Delsarte–Yudin bounds for 48 axes on ℝP⁴ with the logarithmic repulsion −ln r

N = 48 undirected axes in ℝ⁵ act as classical particles. Two at an angle θ have the distance r = sin θ. The energy E sums −ln r over all 1128 pairs, and E₀ is its minimum.

Bounds are rounded outwards (lower ones down, upper ones up). Gaps come from the printed bounds, and shares of the gap are rounded so that they add up.

With t = cos²θ, a pair has f(t) = −½ ln(1 − t). The zonal polynomials of ℝP⁴ are P₁ = (5t − 1)/4, P₂ = (21t² − 14t + 1)/8, P₃ = (429t³ − 495t² + 135t − 5)/64, P₄ = (2431t⁴ − 4004t³ + 2002t² − 308t + 7)/128, … By the addition theorem, each structure factor S_k = 1 + (1/24) Σ_pairs P_k(t) is a sum of squares. For h = Σ c_k P_k,
E = 1152 c₀ − 24 h(1) + Σ_pairs (f − h) + 24 Σ_(k≥1) c_k S_k,
so E₀ ≥ 1152 c₀ − 24 h(1) if h ≤ f and c₁, c₂, … ≥ 0.

Where should h touch f? The uniform moments are ⟨t^j⟩ = 1/5, 3/35, 1/21, 1/33, … If S₁ to S_m vanished, a particle's 47 partners would have Σ t^j = 48⟨t^j⟩ − 1 = 43/5, 109/35, 9/7, 5/11, … up to j = m. Rule m, the Gauss or Radau quadrature for these sums, puts w partners at each root t of a polynomial. As f's derivatives are nonnegative, its Hermite interpolant there is an h ≤ f. Each has c_k ≥ 0, and proves E₀ ≥ 24 Σ w f. The last column is the rule's own 1 + Σ w P_(m+1)(t), which no real configuration can make negative. All entries are calculated from the unrounded t and w.
m | polynomial | t (w) | f(t) | lower bound | S_(m+1)
1 | 235t − 43 | 0.183 (47) | 0.1010 | 113.9 | −4.0
2 | t(301t − 109) | 0 (23.25), 0.362 (23.75) | 0, 0.2248 | 128.13 | −1.1
3 | 693t² − 322t + 13 | 0.045 (29.68), 0.420 (17.32) | 0.02285, 0.2723 | 129.487 | 1.6
At m = 4, the rule has a root outside (0, 1). Rule 3 has S₅ = 2.2, S₆ = −0.79, S₇ = 1.9, S₈ = 0.99, S₉ = 1.1.

For an explicit h of degree 3, round the nodes to 0.05, 0.05, 0.4, 0.4 (doubled where h is tangent). Calculated unrounded and shown to 6 decimals, f's divided differences are
order 0: 0.025647, 0.025647, 0.255413, 0.255413
order 1: 0.526316, 0.656475, 0.833333
order 2: 0.371883, 0.50531
order 3: 0.381221
h = 0.025647 + 0.526316(t − 0.05) + 0.371883(t − 0.05)² + 0.381221(t − 0.05)²(t − 0.4)
= −0.000121 + 0.505329t + 0.181272t² + 0.381221t³
= 0.134636 + 0.639568 P₁ + 0.236626 P₂ + 0.056872 P₃.
Here f − h = (t − 0.05)²(t − 0.4)² f⁽⁴⁾(ξ)/24 ≥ 0, h(1) = 1.067702 and E₀ ≥ 129.47.

Rule 3 violates S₆ ≥ 0. Linear programs go further, with h ≤ f proved in interval arithmetic.
degree | k > 3 held at S_k ≈ 0 | nearest shells t (w) with w ≥ 0.01, uncertified | lower bound | next S_k ≤ −0.002 (k ≤ 16) | seconds
6 | 6 | 0 (10.26), 0.079 (20.34), 0.427 (16.4) | 129.538 | – | 0.08

The best of 1000 numerical descents has, numerically, 27 kinds of site, with t from 6×10⁻⁷ to 0.529. Its verified energy gives 129.538 ≤ E₀ ≤ 129.678. Random positions average 158.13, so the correlation energy (the amount that the upper bound saves) is 28.45. Relative to the correlation energy, the gap is 55% at degree 1, 5.4% at 2, 0.67% at 3 and 0.49% at 6.

Of the remaining gap of 0.140, Σ (f − h) supplies 64.3% (all shares are uncertified, and from unrounded values). Here the trial's pairs are assigned to the relaxed optimum's nearest shell in t:
r | partners, relaxed | partners, trial | share of gap
0.757 | 16.4 | 16.46 | 50.0%
0.960 | 20.3 | 14.25 | 12.1%
1.000 | 10.3 | 16.29 | 2.2%
The S_k supply 35.7%. Forbidding P_k at degree 6 adds the last column to the relative gap. A 0 means zero within the solvers' tolerance.
k | c_k | relaxed S_k | trial S_k | share of gap | loss
1 | 0.643 | 0 | 1.1×10⁻⁵ | 0.1% | 394%
2 | 0.243 | 0 | 0.00020 | 0.8% | 52%
3 | 0.0611 | 0 | 0.0069 | 7.3% | 4.3%
4 | 0 | 1.7 | 1.9 | 0% | 0
5 | 0 | 1.8 | 1.2 | 0% | 0
6 | 0.00306 | 0 | 0.52 | 27.5% | 0.18%

No slack term can exceed the gap, so a ground state has every r ≥ 0.39 (by interval bounds on the last f − h; the trial's least is 0.686) and S₁ ≤ 0.140/(24c₁) ≤ 0.0091.